From DQ towards DQG, one inequality at a time: LiS, (5e, 7o)

The bond length is set to 2.14 Å. H is the Coulomb Hamiltonian of 5 electrons in the 7 natural orbitals of a ²B₂ CASSCF/def2-SVP solution, with 7 inner orbitals (5 a₁, 1 b₁, 1 b₂) kept full. This finite model is defined by its integrals in double precision, and its lower bounds say nothing about the continuum.

Orbitals (C2v labels; main atomic weights; outer means beyond the valence shells):
1 (b₁): S 3pπ
2 (a₁): σ on S; S 3p 62%, S 3s 27%
3 (b₂): S 3pπ
4 (a₁): partly outer σ
5 (b₁): outer S dπ
6 (a₁): outer S d
7 (b₂): outer S dπ

The determinant Φ with occupations |2210000⟩ and unpaired spins up lies at −404.8598 hartree. E is H's lowest doublet eigenvalue, in millihartree (mEh) from there, and −E will be called the correlation energy. Starting from the DQ lower bound, how much does each short violated inequality of type G buy?

Energy bounds are rounded outwards (lower ones down, upper ones up). The gaps and percentages that follow come from the printed numbers.

⟨H⟩ is linear in the one- and two-electron density matrices (the moments), so its minimum under conditions that every state obeys is a lower bound, here certified in interval arithmetic. The minimizing moments are called the optimum. With annihilators a, occupations n = a†a and their total N, ⟨B†B⟩ ≥ 0 for any linear combination B of monomials aa (D), a†a† (Q) or a†a (G). With S_z = S = 1/2, the sum rules are ⟨X(N↑ − 3)⟩ = ⟨X(N↓ − 2)⟩ = ⟨XS₊⟩ = 0 for X = 1 or a†a.

Full CI (124 ²B₂ functions) gives a state Ψ with the leading weights |2210000⟩ 0.982, |2012000⟩ 0.0031, |1111100⟩ 0.0027, |0210020⟩ 0.0021, |1110110⟩ 0.0016, |0210200⟩ 0.0014 and occupations 1.987, 1.980, 0.998, 0.011, 0.010, 0.008, 0.006. Ψ proves E ≤ −37.52 and is numerically exact, so a lower bound's gap to that is its own slack. DQ gives E ≥ −137.7, a gap of 267% of the correlation energy, and DQG gives E ≥ −42.87 (14%, in 0.7 s). Each step below finds a few monomials that expose a violation in the last optimum, imposes the condition on all their combinations (a small block of its matrix), and minimizes again. Progress is given as a share of the way from DQ to DQG. Moments are uncertified, and those of the DQ optimum include the occupations 1.660, 1.943, 1.251, 0.043, 0.041, 0.026, 0.035.

Step 1. The optimum violates G on orbitals 2 [σ on S], 3 [S 3pπ] and 6 [outer S d]. Take B₁ = a†₃↓a₆↓ and B₂ = a†₂↑a₃↑.
rounded mean of | Ψ | DQ
B₁†B₁ = (1−n₃↓)n₆↓ = n₆↓ − n₃↓n₆↓ | 0.003 | 0.009
B₂†B₂ = (1−n₂↑)n₃↑ = n₃↑ − n₂↑n₃↑ | 0.008 | −0.006
B₁†B₂ = a†₆↓a₃↓a†₂↑a₃↑ = a†₂↑a†₆↓a₃↓a₃↑ | 0.000 | −0.023
The last column's −0.006 for B₂ is already impossible, and the cross term makes it worse. For B = B₁ + B₂, ⟨B†B⟩ = 0.009 − 0.006 − 2×0.023 = −0.043, against 0.011 in Ψ. Then E ≥ −136.5, up by 1.2, and 1.3% of the way.

Step 2. The optimum violates G on orbitals 2 [σ on S], 3 [S 3pπ] and 6 [outer S d]. Take B₁ = a†₂↓a₃↓ and B₂ = a†₃↑a₆↑.
rounded mean of | Ψ | after step 1
B₁†B₁ = (1−n₂↓)n₃↓ = n₃↓ − n₂↓n₃↓ | 0.002 | 0.003
B₂†B₂ = (1−n₃↑)n₆↑ = n₆↑ − n₃↑n₆↑ | 0.001 | 0.003
B₁†B₂ = a†₃↓a₂↓a†₃↑a₆↑ = −a†₃↑a†₃↓a₆↑a₂↓ | 0.000 | −0.025
In the last column the cross term's size exceeds the Cauchy–Schwarz limit √(0.003×0.003) = 0.003. For B = B₁ + B₂, ⟨B†B⟩ = 0.003 + 0.003 − 2×0.025 = −0.044, against 0.003 in Ψ. Then E ≥ −135.8, up by 0.7, and 2.0% of the way.

Step 3. The optimum violates G on orbital 1 [S 3pπ]. For B = a†₁↑a₁↓, B†B = (1−n₁↑)n₁↓ = n₁↓ − n₁↑n₁↓ has the mean 0.003 in Ψ, but −0.014 in that optimum. Then E ≥ −135.2, up by 0.6, and 2.6% of the way.

Step 4. The optimum violates G on orbitals 4 [partly outer σ], 5 [outer S dπ] and 6 [outer S d]. Take B₁ = a†₅↑a₆↑ and B₂ = a†₅↑a₄↑.
rounded mean of | Ψ | after step 3
B₁†B₁ = (1−n₅↑)n₆↑ = n₆↑ − n₅↑n₆↑ | 0.004 | 0.003
B₂†B₂ = n₄↑(1−n₅↑) = n₄↑ − n₄↑n₅↑ | 0.005 | 0.000
B₁†B₂ = (1 − n₅↑)a†₆↑a₄↑ | −0.001 | −0.015
In the last column B₂ has a mean square of about zero, which by Cauchy–Schwarz leaves no room for such a cross term. For B = B₁ + B₂, ⟨B†B⟩ = 0.003 + 0.000 − 2×0.015 = −0.027, against 0.007 in Ψ. Then E ≥ −133.7, up by 1.5, and 4.2% of the way.

Step 5. The optimum violates G on orbitals 2 [σ on S], 3 [S 3pπ], 4 [partly outer σ] and 7 [outer S dπ]. Take B₁ = a†₄↑a₂↑, B₂ = a†₃↑a₇↑ and B₃ = a†₂↓a₄↓.
rounded mean of | Ψ | after step 4
B₁†B₁ = n₂↑(1−n₄↑) = n₂↑ − n₂↑n₄↑ | 0.990 | 0.970
B₂†B₂ = (1−n₃↑)n₇↑ = n₇↑ − n₃↑n₇↑ | 0.002 | 0.025
B₃†B₃ = (1−n₂↓)n₄↓ = n₄↓ − n₂↓n₄↓ | 0.005 | 0.018
B₁†B₂ = a†₂↑a₄↑a†₃↑a₇↑ = a†₂↑a†₃↑a₇↑a₄↑ | 0.024 | 0.154
B₁†B₃ = a†₂↑a₄↑a†₂↓a₄↓ = a†₂↑a†₂↓a₄↓a₄↑ | −0.055 | −0.141
B₂†B₃ = a†₇↑a₃↑a†₂↓a₄↓ = −a†₂↓a†₇↑a₄↓a₃↑ | −0.003 | 0.000
For B = B₁ − 3B₂ + 3B₃, the last column gives ⟨B†B⟩ = 0.970 + 9×0.025 + 9×0.018 − 6×0.154 − 6×0.141 − 18×0.000 = −0.413, against 0.633 in Ψ. Then E ≥ −129.4, up by 4.3, and 8.8% of the way.

Step 6. The optimum violates G on orbitals 2 [σ on S], 3 [S 3pπ], 4 [partly outer σ] and 7 [outer S dπ]. Take B₁ = a†₇↑a₂↓, B₂ = a†₃↑a₄↓ and B₃ = a†₂↑a₃↓.
rounded mean of | Ψ | after step 5
B₁†B₁ = n₂↓(1−n₇↑) = n₂↓ − n₂↓n₇↑ | 0.988 | 0.969
B₂†B₂ = (1−n₃↑)n₄↓ = n₄↓ − n₃↑n₄↓ | 0.001 | 0.012
B₃†B₃ = (1−n₂↑)n₃↓ = n₃↓ − n₂↑n₃↓ | 0.001 | 0.005
B₁†B₂ = a†₂↓a₇↑a†₃↑a₄↓ = −a†₂↓a†₃↑a₇↑a₄↓ | −0.028 | −0.127
B₁†B₃ = a†₂↓a₇↑a†₂↑a₃↓ = a†₂↑a†₂↓a₇↑a₃↓ | −0.035 | −0.065
B₂†B₃ = a†₄↓a₃↑a†₂↑a₃↓ = −a†₂↑a†₄↓a₃↓a₃↑ | 0.001 | −0.011
For B = B₁ + 4B₂ + 4B₃, the last column gives ⟨B†B⟩ = 0.969 + 16×0.012 + 16×0.005 − 8×0.127 − 8×0.065 − 32×0.011 = −0.647, against 0.548 in Ψ. Then E ≥ −128.8, up by 0.6, and 9.4% of the way.

Step 7. The optimum violates G on orbitals 1 [S 3pπ], 2 [σ on S], 3 [S 3pπ], 4 [partly outer σ] and 5, 7 [outer S dπ]. Take B₁ = a†₅↑a₁↑, B₂ = a†₃↑a₇↑ and B₃ = a†₂↑a₄↑.
rounded mean of | Ψ | after step 6
B₁†B₁ = n₁↑(1−n₅↑) = n₁↑ − n₁↑n₅↑ | 0.992 | 0.968
B₂†B₂ = (1−n₃↑)n₇↑ = n₇↑ − n₃↑n₇↑ | 0.002 | 0.024
B₃†B₃ = (1−n₂↑)n₄↑ = n₄↑ − n₂↑n₄↑ | 0.005 | 0.019
B₁†B₂ = a†₁↑a₅↑a†₃↑a₇↑ = a†₁↑a†₃↑a₇↑a₅↑ | 0.019 | 0.152
B₁†B₃ = a†₁↑a₅↑a†₂↑a₄↑ = −a†₁↑a†₂↑a₅↑a₄↑ | −0.024 | −0.129
B₂†B₃ = a†₇↑a₃↑a†₂↑a₄↑ = −a†₂↑a†₇↑a₄↑a₃↑ | −0.003 | 0.001
For B = B₁ − 3B₂ + 3B₃, the last column gives ⟨B†B⟩ = 0.968 + 9×0.024 + 9×0.019 − 6×0.152 − 6×0.129 − 18×0.001 = −0.349, against 0.851 in Ψ. Then E ≥ −127.1, up by 1.7, and 11% of the way.

Step 8. The optimum violates G on orbitals 4 [partly outer σ], 6 [outer S d] and 7 [outer S dπ]. Take B₁ = a†₇↑a₄↑ and B₂ = a†₇↑a₆↑.
rounded mean of | Ψ | after step 7
B₁†B₁ = n₄↑(1−n₇↑) = n₄↑ − n₄↑n₇↑ | 0.005 | 0.011
B₂†B₂ = n₆↑(1−n₇↑) = n₆↑ − n₆↑n₇↑ | 0.004 | −0.001
B₁†B₂ = (1 − n₇↑)a†₄↑a₆↑ | 0.000 | 0.015
The last column's −0.001 for B₂ is already impossible, and the cross term makes it worse. For B = B₁ − B₂, ⟨B†B⟩ = 0.011 − 0.001 − 2×0.015 = −0.020, against 0.009 in Ψ. Then E ≥ −126.3, up by 0.8, and 12% of the way.

Step 9. The optimum violates G on orbitals 4 [partly outer σ] and 5 [outer S dπ]. Take B₁ = a†₅↑a₄↓ and B₂ = a†₄↑a₅↓.
rounded mean of | Ψ | after step 8
B₁†B₁ = n₄↓(1−n₅↑) = n₄↓ − n₄↓n₅↑ | 0.005 | 0.005
B₂†B₂ = (1−n₄↑)n₅↓ = n₅↓ − n₄↑n₅↓ | 0.004 | 0.001
B₁†B₂ = a†₄↓a₅↑a†₄↑a₅↓ = −a†₄↑a†₄↓a₅↓a₅↑ | −0.002 | −0.012
In the last column the cross term's size exceeds the Cauchy–Schwarz limit √(0.005×0.001) = 0.002. For B = B₁ + B₂, ⟨B†B⟩ = 0.005 + 0.001 − 2×0.012 = −0.018, against 0.005 in Ψ. Then E ≥ −125.4, up by 0.9, and 13% of the way.

Step 10. The optimum violates G on orbital 3 [S 3pπ]. For B = a†₃↑a₃↓, B†B = (1−n₃↑)n₃↓ = n₃↓ − n₃↑n₃↓ has the mean 0.001 in Ψ, but −0.010 in that optimum. Then E ≥ −125.1, up by 0.3, and 13% of the way.

Some later steps, taken in the same way:
step | type | the block's lowest eigenvalue | E ≥ | of the way | gap over −E
15 | G | −0.013 | −122.1 | 16% | 225%
20 | G | −0.0057 | −119.1 | 20% | 217%
30 | G | −0.0071 | −116.1 | 23% | 209%
40 | G | −0.0081 | −113.6 | 25% | 203%

At step 10, withdrawing the block of step 1, 2, 3, 4, 5, 6, 7, 8, 9 or 10 would cost 0.4, 0.1, 0.1, 2.3, 5.0, 0.9, 1.9, 0.9, 1.0 or 0.3 mEh. After step 40, the whole matrix still has an eigenvalue of −0.13 in G.